Ground-state bootstrap of a soft mode with two components

On the whole of ℝ², with ħ = 1, H = ½(p_x² + p_y²) + V and
  V = (x² + y²) + (x² + y²)² + 0.5x²y² + 0.25xy.
Bound the ground energy E₀ on both sides.

Bounds, including derived ones, are rounded outwards (lower ones down, upper ones up). Widths and growth factors come from the printed numbers, and keep two significant digits.

Expanded, V = x⁴ + 2.5x²y² + y⁴ + x² + 0.25xy + y². The ground state is invariant under (x, y) → (−x, −y) and (x, y) → (y, x). The partial derivatives of V are
  V_x = 4x³ + 5xy² + 2x + 0.25y
  V_y = 5x²y + 4y³ + 0.25x + 2y
Stationarity, ⟨[H, O]⟩ = 0, gives
  O = xp_x: ⟨p_x²⟩ = 4⟨x⁴⟩ + 5⟨x²y²⟩ + 2⟨x²⟩ + 0.25⟨xy⟩
So E₀ = ⟨ε⟩, with ε = 3x⁴ + 7.5x²y² + 3y⁴ + 2x² + 0.5xy + 2y².

Every state has ⟨O†O⟩ ≥ 0, and the ground state also has ⟨O†[H, O]⟩ ≥ 0, as O cannot lower its energy. For O = ∂_x + W, with a polynomial W, these are ⟨P⟩ ≥ 0 and ⟨N⟩ ≥ 0, where
  P = xV_x + W² − W_x, N = ½V_xx − 2WV_x + 0.5|∇W|², and likewise in the other variables.

From below:
  O = ∂_x + 2x + 0.1y: P₁ = 4x⁴ + 5x²y² + 6x² + 0.65xy + 0.01y² − 2
  O = ∂_y + 0.1x + 2y: P₂ = 5x²y² + 4y⁴ + 0.01x² + 0.65xy + 6y² − 2
  ε − 0.5P₁ − 0.5P₂ = x⁴ + 2.5x²y² + y⁴ − 1.005x² − 0.15xy − 1.005y² + 2
This equals 1.725 + vᵀGv, where the positive pivots of G's Gaussian elimination show that it is a sum of squares:
  v = (y², xy, x², 1), G = [1, 0, 0.98, −0.5025; 0, 0.54, 0, −0.075; 0.98, 0, 1, −0.5025; −0.5025, −0.075, −0.5025, 0.275], pivots ≈ 1.0, 0.54, 0.040, 0.0095
Hence E₀ ≥ 1.725.

From above:
  O = ∂_x + 2.7x: N₃ = −21.6x⁴ − 27x²y² − 4.8x² − 1.35xy + 2.5y² + 4.645
  O = ∂_y + 2.7y: N₄ = −27x²y² − 21.6y⁴ + 2.5x² − 1.35xy − 4.8y² + 4.645
  −ε − 0.2N₃ − 0.2N₄ = 1.32x⁴ + 3.3x²y² + 1.32y⁴ − 1.54x² + 0.04xy − 1.54y² − 1.858
This equals −2.32 + vᵀGv:
  v = (y², xy, x², 1), G = [1.32, 0, 1.3, −0.77; 0, 0.7, 0, 0.02; 1.3, 0, 1.32, −0.77; −0.77, 0.02, −0.77, 0.462], pivots ≈ 1.3, 0.70, 0.040, 0.0088
Hence E₀ ≤ 2.32.

Give weight 1 to x and y and weight 2 to each momentum. Both conditions, for all O up to a total weight, and stationarity, for products of two such O, form a semidefinite program in the moments. Its least and greatest ⟨H⟩ bound E₀, and its duals are checked exactly. The width between the bounds is relative to the zero-point energy, E₀ − min V ≈ 1.97.

constraints | free moments | lower | upper | width | seconds
⟨V⟩ with position moments only | 5 | −0.0001 | none | — | 0.02
weight 2, without ⟨O†[H, O]⟩ ≥ 0 | 5 | 1.74 | none | — | 0.02
weight 2 (8 operators) | 5 | 1.74 | 2.31 | 0.29 | 0.04
weight 3 (16 operators) | 10 | 1.9714 | 1.992 | 0.010 | 0.05
weight 4 (30 operators) | 16 | 1.9726102 | 1.97279 | 9.1×10⁻⁵ | 0.09
weight 5 (50 operators) | 25 | 1.97261397 | 1.97261407 | 5.1×10⁻⁸ | 0.2

Trial states give E₀ ≤ 1.9772 (Hartree product) and E₀ ≤ 1.97261399 (44 oscillator states a variable). The bootstrap's upper bound passes the first at weight 4.

With constraints left out at weight 4, each bound's distance from the opposite end of the best interval, [1.97261397, 1.97261399], grows by the factor in brackets:

restriction | lower | upper
momenta appear in no product | 1.9680 (×1200) | 2.31 (×1900)
no product of two momenta | 1.972584 (×7.9) | 1.97279 (×1.0)
⟨O†O⟩ only without momenta | 1.65 (×85000) | 1.994 (×120)
⟨O†[H, O]⟩ ≥ 0 only to weight 3, stationarity kept | 1.9714 (×320) | 1.992 (×110)
⟨O†O⟩ only to weight 3 | 1.97173 (×230) | 1.9761 (×20)

The same constraints bound other means. The further columns are uncertified.

mean of | certified at weight 4 | a loose optimum at weight 2, without ⟨O†[H, O]⟩ ≥ 0 | Hartree product state
x² | [0.21510, 0.21524] | 0.25 | 0.21
xy | [−0.004410, −0.004314] | −0.0076 | 0 within 10⁻⁴
x⁴ | [0.13151, 0.13165] | 0.13 | 0.13
p_x² | [1.17194, 1.17215] | 1.00 | 1.18

The covariance of x and y is in [−0.004410, −0.004314], so they are anticorrelated. O = x − y − 0.06x³ + 0.08x²y − 0.08xy² + 0.06y³ has zero mean, ⟨O[H, O]⟩ ≤ 0.8945 and ⟨O²⟩ ≥ 0.3938, so E₁ − E₀ ≤ 2.272 (diagonalization gives 2.269). The harmonic approximation min V + ½Σω, with min V ≈ 0 and ω ≈ 1.32, 1.5, gives 1.41, which is provably too low.